A particle in a floor plan of eight rectangles

· · A B · ·
C D E F G H

The columns are 2, 2, 3, 3, 2 and 4 wide, and the rows, from the top, 2 and 2 high. Bound the lowest eigenvalue λ of the continuum −∇² in the lettered region, with ψ = 0 on its walls. How much does λ rise when one rectangle is removed?

Bounds, including those on each rise, are rounded outwards (lower ones down, upper ones up). Gaps and rises come from the printed bounds.

Enlarging the region lowers λ, so the enclosing 16×4 box gives λ ≥ π²(1/256 + 1/16) ≥ 0.6554. Rounding it into a disc of the same area 44 also lowers it (Faber–Krahn), so λ ≥ 2.4048²π/44 ≥ 0.4129. Along a wall-to-wall chord of length ℓ, the kinetic energy is at least π²/ℓ² per unit probability. Summed over the axis-parallel chords through a point, 1/ℓ² is 1/256 + 1/16 = 17/256 in E and F; 1/36 + 1/16 = 13/144 in A and B; 1/256 + 1/4 = 65/256 in C, D, G and H. So λ ≥ 17π²/256 ≥ 0.6554.

The inscribed 6×4 rectangle ABEF gives λ ≤ 13π²/144 ≤ 0.8911. A better trial state mixes the normalized ground states of two rectangles, each extended by zero: u₁ on ABEF (6×4, level 0.8911) and u₂ on CDEFGH (16×2, level 2.506). Where they overlap, (∫uᵢuⱼ, ∫∇uᵢ·∇uⱼ) is (0.444, 0.292) for u₁u₂. These are rounded to the safe side, and ψ = 50u₁ + 3u₂ has ∫ψ² ≥ 2642.2 and ∫|∇ψ|² ≤ 2337.904, so λ ≤ 0.8849.

Hersch's method gives each shared edge its own number p, and adds p∫ψ² over that edge to the energy on one side and −p∫ψ² on the other, which changes nothing in total. Each rectangle then separates into intervals with these Robin coefficients at their ends (∞ at walls), and λ is at least the lowest rectangle's level. The table gives each interval's two coefficients and its ground state, with rounded constants and coordinates measured within the rectangle, and adds up the exact levels, each rounded down.

rectangle | x ends: ground state | y ends: ground state | level ≥
A | (∞, 0): sin(πx/6) | (−0.05, ∞): sin(0.752(2−y)) | 0.274 + 0.565 = 0.839
B | (0, ∞): cos(πx/6) | (−0.05, ∞): sin(0.752(2−y)) | 0.274 + 0.565 = 0.839
C | (∞, −1.29): sinh(1.27x) | (∞, ∞): sin(πy/2) | −1.624 + 2.467 = 0.843
D | (1.29, −1.27): sinh(1.27x + 2.4) | (∞, ∞): sin(πy/2) | −1.613 + 2.467 = 0.854
E | (1.27, 0): cos(0.418(3−x)) | (∞, 0.05): sin(0.816y) | 0.174 + 0.665 = 0.839
F | (0, 1.27): cos(0.418x) | (∞, 0.05): sin(0.816y) | 0.174 + 0.665 = 0.839
G | (−1.27, 1.27): exp(−1.27x) | (∞, ∞): sin(πy/2) | −1.613 + 2.467 = 0.854
H | (−1.27, ∞): sinh(1.27(4−x)) | (∞, ∞): sin(πy/2) | −1.613 + 2.467 = 0.854

Hence λ ≥ 0.839, set by A, B, E and F. Subdividing tightens this. Each row below uses the optimal p on its grid for the lower bound, and Rayleigh–Ritz with piecewise biquadratic functions for the upper one. Graded parts grow as 1:3:5:… from both ends.

parts per side | numbers p | functions | lower | upper | gap/upper | time
1 | 8 | 17 | 0.840 | 0.871 | 3.6% | 7 ms
2 equal | 48 | 97 | 0.847 | 0.862 | 1.7% | 10 ms
4 equal | 224 | 449 | 0.8534 | 0.8604 | 0.81% | 30 ms
8 equal | 960 | 1921 | 0.8566 | 0.8598 | 0.37% | 90 ms
8 graded | 960 | 1921 | 0.8580 | 0.8595 | 0.17% | 80 ms
16 graded | 3968 | 7937 | 0.85900 | 0.85943 | 0.050% | 0.4 s

The certificate's 0.839 closes 90% of the gap between the chords' 0.6554 and the upper bound 0.85943.

Removing a rectangle can only raise λ. The same method encloses the new level, here for four of the rectangles, beside the (uncertified) probability that it held before. Rises are measured from [0.85900, 0.85943].

removed | probability | lower | upper | rise
A | 24% | 1.436 | 1.442 | 67% to 68%
C | <0.1% | 0.8588 | 0.8596 | at most 0.070%
D, which cuts off C | 0.2% | 0.8740 | 0.8745 | 1.6% to 1.9%
E, which cuts off CD | 26% | 1.446 | 1.452 | 68% to 70%